Delsarte–Yudin bounds for 72 axes on ℝP⁴ with the softened repulsion 1/(r² + 0.5)

N = 72 undirected axes in ℝ⁵ act as classical particles. Two at an angle θ have the distance r = sin θ. The energy E sums 1/(r² + 0.5) over all 2556 pairs, and E₀ is its minimum.

Bounds are rounded outwards (lower ones down, upper ones up). Gaps come from the printed bounds.

With t = cos²θ, a pair has f(t) = 1/(1.5 − t). The zonal polynomials of ℝP⁴ are P₁ = (5t − 1)/4, P₂ = (21t² − 14t + 1)/8, P₃ = (429t³ − 495t² + 135t − 5)/64, P₄ = (2431t⁴ − 4004t³ + 2002t² − 308t + 7)/128, P₅ = (29393t⁵ − 62985t⁴ + 46410t³ − 13650t² + 1365t − 21)/512, … By the addition theorem, each structure factor S_k = 1 + (1/36) Σ_pairs P_k(t) is a sum of squares. For h = Σ c_k P_k,
E = 2592 c₀ − 36 h(1) + Σ_pairs (f − h) + 36 Σ_(k≥1) c_k S_k,
so E₀ ≥ 2592 c₀ − 36 h(1) if h ≤ f and c₁, c₂, … ≥ 0.

Where should h touch f? The uniform moments are ⟨t^j⟩ = 1/5, 3/35, 1/21, 1/33, 3/143, … If S₁ to S_m vanished, a particle's 71 partners would have Σ t^j = 72⟨t^j⟩ − 1 = 67/5, 181/35, 17/7, 13/11, 73/143, … up to j = m. Rule m, the Gauss or Radau quadrature for these sums, puts w partners at each root t of a polynomial. As f's derivatives are nonnegative, its Hermite interpolant there is an h ≤ f. Each has c_k ≥ 0, and proves E₀ ≥ 36 Σ w f. The last column is the rule's own 1 + Σ w P_(m+1)(t), which no real configuration can make negative. All entries are calculated from the unrounded t and w.
m | polynomial | t (w) | f(t) | lower bound | S_(m+1)
1 | 355t − 67 | 0.189 (71) | 0.7626 | 1949.2 | −6.9
2 | t(469t − 181) | 0 (36.28), 0.386 (34.72) | 0.6667, 0.8976 | 1992.67 | −2.9
3 | 1197t² − 658t + 37 | 0.064 (49.97), 0.486 (21.03) | 0.6962, 0.9863 | 1999.072 | −0.13
4 | t(407t² − 230t + 15) | 0 (5.85), 0.075 (44.65), 0.490 (20.5) | 0.6667, 0.7019, 0.9900 | 1999.148 | 3.9
At m = 5, 143t³ + 1375t² − 795t + 45 has a root outside (0, 1). Rule 4 has S₆ = −0.65, S₇ = 0.60, S₈ = 1.7, S₉ = 0.84, S₁₀ = 1.5.

For an explicit h of degree 4, round the nodes to 0, 0.1, 0.1, 0.5, 0.5 (doubled where h is tangent). Calculated unrounded and shown to 6 decimals, f's divided differences are
order 0: 0.666667, 0.714286, 0.714286, 1, 1
order 1: 0.47619, 0.510204, 0.714286, 1
order 2: 0.340136, 0.510204, 0.714286
order 3: 0.340136, 0.510204
order 4: 0.340136
h = 0.666667 + 0.47619t + 0.340136t(t − 0.1) + 0.340136t(t − 0.1)² + 0.340136t(t − 0.1)²(t − 0.5)
= 0.666667 + 0.443878t + 0.309524t² + 0.102041t³ + 0.340136t⁴
= 0.797139 + 0.646087 P₁ + 0.30231 P₂ + 0.098799 P₃ + 0.017909 P₄.
Here f − h = t(t − 0.1)²(t − 0.5)² f⁽⁵⁾(ξ)/120 ≥ 0, h(1) = 1.86224 and E₀ ≥ 1999.14.

Rule 4 violates S₆ ≥ 0. Linear programs go further, with h ≤ f proved in interval arithmetic.
degree | k > 4 held at S_k ≈ 0 | nearest shells t (w) with w ≥ 0.01, uncertified | lower bound | next S_k ≤ −0.002 (k ≤ 18) | seconds
6 | 6 | 0 (10.67), 0.089 (40.48), 0.495 (19.85) | 1999.240 | – | 0.05

The best of 1000 numerical descents has, numerically, 28 kinds of site, with t from 0 to 0.603. Its verified energy gives 1999.240 ≤ E₀ ≤ 1999.593. Random positions average 2039.92, so the correlation energy (the amount that the upper bound saves) is 40.33. Relative to the correlation energy, the gap is 125% at degree 1, 17% at 2, 1.3% at 3, 1.1% at 4 and 0.88% at 6.

Of the remaining gap of 0.353, Σ (f − h) supplies 65.6% (all shares are uncertified, and from unrounded values). Here the trial's pairs are assigned to the relaxed optimum's nearest shell in t:
r | partners, relaxed | partners, trial | share of gap
0.711 | 19.8 | 18.92 | 42.3%
0.955 | 40.5 | 35 | 20.6%
1.000 | 10.7 | 17.08 | 2.7%
The S_k supply 34.4%. Forbidding P_k at degree 6 adds the last column to the relative gap. A 0 means zero within the solvers' tolerance.
k | c_k | relaxed S_k | trial S_k | share of gap | loss
1 | 0.636 | 0 | 9.6×10⁻⁶ | 0.1% | 623%
2 | 0.278 | 0 | 0.00080 | 2.3% | 109%
3 | 0.0693 | 0 | 0.018 | 12.7% | 15%
4 | 0 | 0.15 | 0.49 | 0% | 0
5 | 0 | 3.5 | 2.7 | 0% | 0
6 | 0.00418 | 0 | 0.45 | 19.3% | 0.23%

No slack term can exceed the gap, so a ground state has S₁ ≤ 0.353/(36c₁) ≤ 0.016.